Quantum bond vibrations in the anion of coronene, C₂₄H₁₂⁻

In a Su–Schrieffer–Heeger model without Coulomb terms, 25 π electrons in all, each of spin ½, move on 24 carbon atoms, bonded along 1–2–3–4–5–6–7–8–9–10–11–12–13–14–15–16–17–18–19–20–21–22–23–24–15, 1–18, 3–20, 6–21, 9–22, 12–23, 19–24. The one-electron matrix h has −t on each of the 30 bonds, and each t is the coordinate of its own untruncated oscillator, with the potential (t − 1)²/κ and the quantum ω. In units of an unstrained bond's hopping, κ = 1 and ω = 0.2. Enclose the ground energy E, counted from the free oscillators' zero-point energy.

Bounds are rounded outwards (lower ones down, upper ones up), and both terms of a bond's energy are rounded so as to lower it. The tables' gaps come from the printed numbers.

At t = 1, det(x + h) = (x − 1)³(x + 1)³(x³ − 4x − 2)²(x³ − 4x + 2)²(x³ + 3x² − x − 5)(x³ − 3x² − x + 5). The occupied Hückel levels are −2.675, −2.214, −2.214, −1.675, −1.675, −1.539, −1.214, −1.000, −1.000, −1.000, −0.539, −0.539, 0.539, the last singly, which before rounding give −34.033. A Lewis structure that doubles 1–2, 3–20, 4–5, 6–21, 7–8, 9–22, 10–11, 12–23, 13–14, 15–24, 16–17, at t = 2, gives E ≤ −11·3 = −33.

At any geometry the electrons' energy is at least −tr|X| + μ, with X = h − μ, and tr|X| ≤ tr(A + XA⁻¹X)/2 for every matrix A > 0. That is quadratic in the t's, so H lies above a set of softened harmonic oscillators. For μ = 0 and a diagonal A, each atom adds −A/2. A bond gains −ct², with c the mean of 1/A on its two atoms, and its ground energy is −c/(1 − κc) + (ω/2)(√(1 − κc) − 1).
A = 2.6, as in McClelland's bound, gives E ≥ −24·1.3 − 30(0.625 + 0.0216) = −50.598. Better, take A = 2.4 on the twelve atoms with two bonds and 2.8 on the twelve atoms with three bonds:
six bonds of type 2–2: c = 5/12, 1 − κc = 7/12, energy −0.7143 − 0.0237
twelve bonds of type 2–3: c = 65/168, 1 − κc = 103/168, energy −0.6311 − 0.0217
twelve bonds of type 3–3: c = 5/14, 1 − κc = 9/14, energy −0.5556 − 0.0199
So E ≥ −(12·2.4 + 12·2.8)/2 − 6·0.738 − 12·0.6528 − 12·0.5755 = −50.3676.

From above, relaxing the bonds to t = 1 + κp, with p the bond order, moves the levels to −4.12, −3.46, −3.45, −2.64, −2.64, −2.46, −1.80, −1.75, −1.62, −1.58, −0.98, −0.83, 0.83, at an elastic cost of 9.917. From the unrounded levels, that determinant gives E ≤ −43.911, and mixing in states with one phonon and one electron–hole pair gives E ≤ −44.162 (50 ms). The tables give upper minus lower bound relative to the upper bound's gain over Hückel, here 10.129. The choice A = |X|, with μ at the Fermi level, makes the inequality exact at one geometry, but here μ lies on the half-filled level, so |X| is singular. The first two rows are worked above, and the last bound is a separate certificate with a full matrix A.
A | E ≥ | gap
a number | −50.598 | 64%
by number of bonds | −50.3676 | 61%
optimized (30 ms) | −45.392 | 12%

The optimized A leaves frequencies of 0.47 to 0.79 times ω. Against the determinant it loses 1.481, 28% of that in the potential's minimum and 72% in zero-point energy, while the phonon admixture gains 0.251. Uncertified:
bonds | relaxed t | mean t in the lower bound
1–2, 10–11 | 1.82 | 1.73
1–18, 2–3, 9–10, 11–12 | 1.45 | 1.51
3–4, 8–9, 12–13, 17–18 | 1.59 | 1.51
3–20, 9–22, 12–23, 18–19 | 1.52 | 1.53
4–5, 7–8, 13–14, 16–17 | 1.70 | 1.73
5–6, 6–7, 14–15, 15–16 | 1.53 | 1.51
6–21, 15–24 | 1.56 | 1.53
19–20, 22–23 | 1.54 | 1.51
19–24, 20–21, 21–22, 23–24 | 1.52 | 1.51

one change | range of relaxed t | E ≥, optimized A | E ≤ | gap
ω = 0.03 | as above | −44.358 | −43.956 | 4.1%
ω = 0.3 | as above | −45.906 | −44.264 | 16%
ω = 0.5 | as above | −46.853 | −44.443 | 23%
ω = 1 | as above | −49.001 | −44.796 | 39%
κ = 0.1 | 1.05 to 1.08 | −35.317 | −35.056 | 26%
κ = 0.2 | 1.10 to 1.16 | −36.484 | −36.075 | 20%
κ = 0.3 | 1.15 to 1.24 | −37.627 | −37.091 | 18%
κ = 1.2 | 1.53 to 1.99 | −47.576 | −46.176 | 12%
κ = 1.5 | 1.63 to 2.26 | −50.841 | −49.196 | 11%